Onsager's bound for 70 ions in an anisotropic harmonic trap

70 classical point ions move in three dimensions: 50 of kind A (charge q = 1) and 20 of kind B (charge q = 6). A pair at distance r has the energy qq′/r, and the trap gives each particle q(x² + 4y² + 9z²)/2. Enclose the lowest energy E₀.

Bounds are rounded outwards (lower ones down, upper ones up), and the balanced spring constants down. Gaps come from the printed bounds.

Onsager's idea is to smear each charge over a ball of radius a. By Newton's theorem that can only lower the repulsions, and it adds the self-energy 3q²/(5a). The result is a charged fluid, whose energy is convex in its density, so it can't lie below the fluid's equilibrium.

The fluid. A uniform ellipsoid with charge Q = 170 cancels the trap if its semi-axes have the product 3Q/14 = 255/7 and its depolarizing factors are 1/14, 2/7 and 9/14. The semi-axes X, Y, Z = 8.39861, 3.0582, 1.41831 balance spring constants of 0.99999, 3.99999, 8.99993, just below the true ones, which keeps the bound valid. Its energy is 0.9Q² R_F(X², Y², Z²) = 26010 × 0.2471588 ≈ 6428.60, with Carlson's elliptic integral.

Smearing also raises a particle's trap energy by (7/5)qa². The two costs are least at a³ = (3/14)q, when the ball has the fluid's density, and then total 0.9q²/a. The table uses the unrounded a.
kind | a | cost each | cost in all
A | 0.5984 | 1.50399 | 75.20
B | 1.0874 | 29.79638 | 595.93
Subtracting 671.13 gives E₀ ≥ 5757.47.

The best of 300 numerical descents gives 5757.47 ≤ E₀ ≤ 5764.97. Smearing adds 31.96 to each of its second moments Σqx², which the table compares with the fluid's.
axis | fluid's edge | farthest particle | fluid's moment | crystal's | smeared crystal's
x | 8.40 | 7.14 | 2398 | 2356 | 2388
y | 3.06 | 2.60 | 318.0 | 286.2 | 318.2
z | 1.42 | 1.00 | 68.39 | 38.03 | 69.99

Overlapping balls account for 9.7% of the gap (uncertified, from unrounded values): 65 AA pairs within 1.20, the closest at 0.93 (1.0%); 120 AB pairs within 1.69, the closest at 1.37 (4.3%) and 32 BB pairs within 2.17, the closest at 1.82 (4.4%). The rest is the smeared crystal's energy above the fluid's. Relative to the correlation energy, 663.6, by which the crystal undercuts the 6428.60 of the fluid, the gap is 1.1%. Other shapes, each at its best size, do no better:
smearing | lower bound | gap
hollow spheres | 5723.9 | 6.2%
Gaussian clouds | 5734.7 | 4.6%
balls of one radius, 0.99 | 5728.6 | 5.5%

By the virial theorem the trap holds a third of E₀, so in any ground state its energy is between 1919.15 and 1921.66.